OHe⁹⁺ at a bond length of 1, lowest δ state: a two-sided bound from Temple's inequality, and the terms that raise the lower bound

An electron moves around two fixed nuclei on the z axis: A, of charge 8, at z = −0.5, and B, of charge 2, at z = 0.5. Its distances are a from A and b from B. E is the lowest level with angular momentum 2 about the z axis. In atomic units, without the constant Coulomb energy between A and B,
  H = −∇²/2 + V, with V = −8/a − 2/b.
The task is to bound E from both sides, without a basis set. Proved bounds are rounded outwards at each step, starting from unrounded values. The window and the final percentages come from the printed energies, and a number after “at most” is rounded up.

Use the prolate spheroidal coordinates λ = a + b and μ = a − b, and let p = λ² − μ², so that λ ≥ 1, −1 ≤ μ ≤ 1 and V = 12μ/p − 20λ/p. The lowest state is unique and has no nodes beyond those that its symmetry forces, so it is χ times a function of λ and μ, where χ = (x + iy)². As ∇²χ = 0, ∇²(χf) = χΔf, where Δf = ∇²f + 2∇χ·∇f/χ. Then
  |∇λ|² = 4(λ² − 1)/p, |∇μ|² = 4(1 − μ²)/p, ∇λ·∇μ = 0, Δλ = 24λ/p, Δμ = −24μ/p.

Let E₁ be the next level among states of this form, or the start of their continuum if there is none. On these states (H − E)(H − E₁) ≥ 0, as no level lies between. For a trial state with mean ⟨H⟩ < E₁ and variance σ² = ⟨H²⟩ − ⟨H⟩², that gives
  ⟨H⟩ − σ²/(E₁ − ⟨H⟩) ≤ E ≤ ⟨H⟩ (Temple's inequality).
E₁ may be replaced by a proved lower bound that is still above ⟨H⟩, but not by a variational estimate, which is too high. So first bound E₁ from below.

Give the nuclei shares κ₁ and κ₂ of the kinetic energy, with κ₁ + κ₂ = 1. The two parts are hydrogen-like, with levels −32/(κ₁n²) and −2/(κ₂n²) for n ≥ 3. At the best split, these add up to −(8/n₁ + 2/n₂)²/2. By Weyl's inequality, n₁ = n₂ = 3 bounds the lowest level, and n₁ = 4, n₂ = 3 the second. This proves E₁ ≥ −32/9 ≥ −3.56.

That argument ignores how much the two nuclei's lowest orbitals overlap. The Birman–Schwinger principle uses it. Let T = (k² − ∇²)/2. The eigenvalues of T⁻¹(1/a) are 1/(kn) for n ≥ 3, and the largest belongs to the Sturmian χ exp(−ka). So in the inner product ⟨f|T|g⟩,
  kT⁻¹(8/a + 2/b) ≤ 5/2 + (8Π₁ + 2Π₂)/12,
where Π₁ and Π₂ project on the two nuclei's Sturmians. Their overlap is O = (1 + w + 2w²/5 + w³/15) exp(−w), with w = k, so the second largest eigenvalue of 8Π₁ + 2Π₂ is Λ = 5 − √(9 + 16O²). At most one level lies below −k²/2 if 5/2 + Λ/12 ≤ k. Iterate, working from unrounded values and rounding k up:
  k | O | Λ | 5/2 + Λ/12
  2.67 | 0.5395 | 1.3044 | 2.6087
  2.61 | 0.5530 | 1.2727 | 2.6061
The condition holds at k = 2.61, which proves E₁ ≥ −3.41.

The better of these is E₁ ≥ −3.41. Now take ψ = χP exp(−S). For any function g,
  H(χg exp(−S)) = χ(Wg + ∇S·∇g − Δg/2) exp(−S), with W = V + ΔS/2 − |∇S|²/2.
The variance is the mean square of Hψ/ψ − ⟨H⟩, the deviation of the local energy. Each round shows how much of it lies in a few regions, but chooses its term by scanning a fixed list of 18 terms for P and 3 for S. A constant in a denominator is tried at two values, and the better is used. Terms are ranked by the lower bound that they give. The best term, one of the next four, the one with the lowest ⟨H⟩ and a few drawn at random are shortlisted and optimized more thoroughly, and the best of them is kept. A large variational calculation, which is no part of the proof, is done first to set the regions and the constants, to measure gains and to judge when to stop.
The tables below are only computed. Those of the shortlists use unrounded values, and leave out near-ties with the best. For each state that is kept, P is optimized again after S is rounded, and ⟨H⟩ and σ² are enclosed by quadrature with rigorous error bounds.

Start with S = 1.5λ + 1.12μ and P = 1. The local energy is
  W = −4.5(λ² − 1)/p − 2.5088(1 − μ²)/p − 2λ/p − 1.44μ/p,
so its mean and variance follow from those of its terms, which are shown rounded:
  term | mean | covariances with the terms so far
  (λ² − 1)/p | 0.84891 | 0.01143
  (1 − μ²)/p | 0.15109 | −0.01143, 0.01143
  λ/p | 0.42446 | −0.01319, 0.01319, 0.02111
  μ/p | −0.056406 | 0.001775, −0.001775, −0.00721, 0.008441
Then ⟨H⟩ ≈ −4.966845 and σ² ≤ 0.0109. Temple's correction is at most 0.0109/1.55 ≤ 0.00704, which proves −4.97389 ≤ E ≤ −4.96684.

Round 1. Of five regions, which may overlap, those with the most variance are:
  region | probability | share of σ² | mean deviation there
  a < 0.6 | 6% | 16% | −0.01
  b < 0.5 | under 0.5% | 15% | −0.79
  μ > 0.2 | 9% | 56% | −0.17
With S = αλ + βμ, some shortlisted terms for P have these values of ∇S·∇g − Δg/2:
  g = μ²: (−4 + 8βμ + 28μ² − 8βμ³)/p
  g = μ²/λ: (−4/λ + 4μ²/λ³ + 4αμ²/λ² + 8βμ/λ + 36μ²/λ − 4αμ² − 8βμ³/λ)/p
With all the parameters optimized again for each shortlisted term:
  term | its coefficient | ⟨H⟩ | σ² | lower bound
  μ² in P | 0.089 | −4.968323 | 0.00262 | −4.97000
  μ³ in S | 0.042 | −4.967580 | 0.00811 | −4.97278
  μ⁴ in S | −0.049 | −4.967835 | 0.00677 | −4.97218
  μ²/λ in P | 0.10 | −4.967657 | 0.00557 | −4.97123
Keep μ² in P. Rounded, S = 1.504λ + 1.05μ and P = 1 + 0.09μ².
Then ⟨H⟩ ≈ −4.968325 and σ² ≤ 0.00264. Temple's correction is at most 0.00264/1.55 ≤ 0.00171, which proves −4.97004 ≤ E ≤ −4.96832.

Round 2. Of five regions, which may overlap, those with the most variance are:
  region | probability | share of σ² | mean deviation there
  a < 0.6 | 6% | 13% | 0.015
  λ > 3.84 | 9% | 39% | 0.10
  μ > 0.2 | 10% | 13% | −0.006
With S = αλ + βμ, some shortlisted terms for P have these values of ∇S·∇g − Δg/2:
  g = 1/(1 + λ): (4α(1 − λ²)/(1 + λ)² + 12λ/(1 + λ)² + 4(1 − λ²)/(1 + λ)³)/p
  g = μ⁶: (−60μ⁴ + 24βμ⁵ + 132μ⁶ − 24βμ⁷)/p
  g = λ²μ²: (−4λ² + 4μ² − 8αλμ² + 8βλ²μ + 8αλ³μ² − 8βλ²μ³)/p
  g = λ²: (4 − 8αλ − 28λ² + 8αλ³)/p
With all the parameters optimized again for each shortlisted term:
  term | its coefficient | ⟨H⟩ | σ² | lower bound
  μ³ in S | −0.013 | −4.9683326 | 0.00251 | −4.969941
  1/(1 + λ) in P | −0.29 | −4.9691280 | 1.78×10⁻⁴ | −4.969242
  μ⁶ in P | −0.0043 | −4.9683219 | 0.00261 | −4.969994
  λ²μ² in P | −0.0017 | −4.9683497 | 0.00254 | −4.969982
  λ² in P | −0.0081 | −4.9690591 | 5.67×10⁻⁴ | −4.969423
Keep 1/(1 + λ) in P. Rounded, S = 1.545λ + 1.045μ and P = 1 + 0.08μ² − 0.29/(1 + λ).
Then ⟨H⟩ ≈ −4.9691289 and σ² ≤ 1.78×10⁻⁴. Temple's correction is at most 1.78×10⁻⁴/1.55 ≤ 1.15×10⁻⁴, which proves −4.969244 ≤ E ≤ −4.969128.

Round 3. Of five regions, which may overlap, those with the most variance are:
  region | probability | share of σ² | mean deviation there
  a < 0.6 | 6% | 18% | −0.001
  λ > 3.84 | 9% | 16% | 0.016
  μ > 0.2 | 10% | 41% | within ±0.0005
With S = αλ + βμ, some shortlisted terms for P have these values of ∇S·∇g − Δg/2:
  g = λμ: (4αμ(λ² − 1) + 4βλ(1 − μ²))/p
  g = λ: (4α(λ² − 1) − 12λ)/p
  g = μ³: (12(4μ³ − μ) + 12β(μ² − μ⁴))/p
  g = μ⁵: (20(5μ⁵ − 2μ³) + 20β(μ⁴ − μ⁶))/p
With all the parameters optimized again for each shortlisted term:
  term | its coefficient | ⟨H⟩ | σ² | lower bound
  λ² in P | −0.0025 | −4.96914406 | 1.32×10⁻⁴ | −4.9692286
  λμ in P | −0.0046 | −4.96912334 | 1.74×10⁻⁴ | −4.9692351
  λ in P | −0.048 | −4.96914447 | 1.36×10⁻⁴ | −4.9692317
  μ³ in P | 0.012 | −4.96913860 | 6.31×10⁻⁵ | −4.9691791
  μ⁵ in P | 0.0075 | −4.96913467 | 1.13×10⁻⁴ | −4.9692070
Keep μ³ in P, although λ in P gives a lower ⟨H⟩. Rounded, S = 1.545λ + 1.048μ and P = 1 + 0.087μ² − 0.29/(1 + λ) + 0.012μ³.
Then ⟨H⟩ ≈ −4.96913829 and σ² ≤ 6.42×10⁻⁵. Temple's correction is at most 6.42×10⁻⁵/1.55 ≤ 4.15×10⁻⁵, which proves −4.9691798 ≤ E ≤ −4.9691382.

Round 4. Of five regions, which may overlap, those with the most variance are:
  region | probability | share of σ² | mean deviation there
  λ > 3.84 | 9% | 45% | 0.016
  μ < −0.7 | 10% | 20% | −0.006
  μ > 0.2 | 10% | 19% | 0.002
With S = αλ + βμ, some shortlisted terms for P have these values of ∇S·∇g − Δg/2:
  g = λ³: (12λ − 12αλ² − 48λ³ + 12αλ⁴)/p
  g = μ⁴: (24(3μ⁴ − μ²) + 16β(μ³ − μ⁵))/p
  g = λμ⁴: (12λ(5μ⁴ − 2μ²) + 16βλ(μ³ − μ⁵) + 4αμ⁴(λ² − 1))/p
With all the parameters optimized again for each shortlisted term:
  term | its coefficient | ⟨H⟩ | σ² | lower bound
  λ³ in P | −0.00022 | −4.96915228 | 2.47×10⁻⁵ | −4.9691681
  μ⁴ in P | 0.0051 | −4.96913909 | 5.32×10⁻⁵ | −4.9691732
  λ²μ² in P | 0.00047 | −4.96913963 | 5.88×10⁻⁵ | −4.9691773
  λ in P | −0.049 | −4.96915196 | 2.35×10⁻⁵ | −4.9691670
  λ² in P | −0.0026 | −4.96915351 | 1.77×10⁻⁵ | −4.9691649
  λμ⁴ in P | 0.0029 | −4.96914127 | 4.58×10⁻⁵ | −4.9691707
Keep λ² in P. Rounded, S = 1.528λ + 1.049μ and P = 1 + 0.088μ² − 0.243/(1 + λ) + 0.0126μ³ − 0.0025λ².
Then ⟨H⟩ ≈ −4.96915376 and σ² ≤ 1.75×10⁻⁵. Temple's correction is at most 1.75×10⁻⁵/1.55 ≤ 1.13×10⁻⁵, which proves −4.9691651 ≤ E ≤ −4.9691537.
The last table's best bound is within the search's tolerance of the large calculation's E, so stop here.

The window is 1.1×10⁻⁵ wide, at most 2.3×10⁻⁶ of the binding energy below the continuum for this symmetry at 0. The large variational calculation gives E ≈ −4.9691554 and E₁ ≤ −3.07 (computed). So 85% of the window lies below E, and a better bound on E₁ could cut Temple's correction by at most 18%.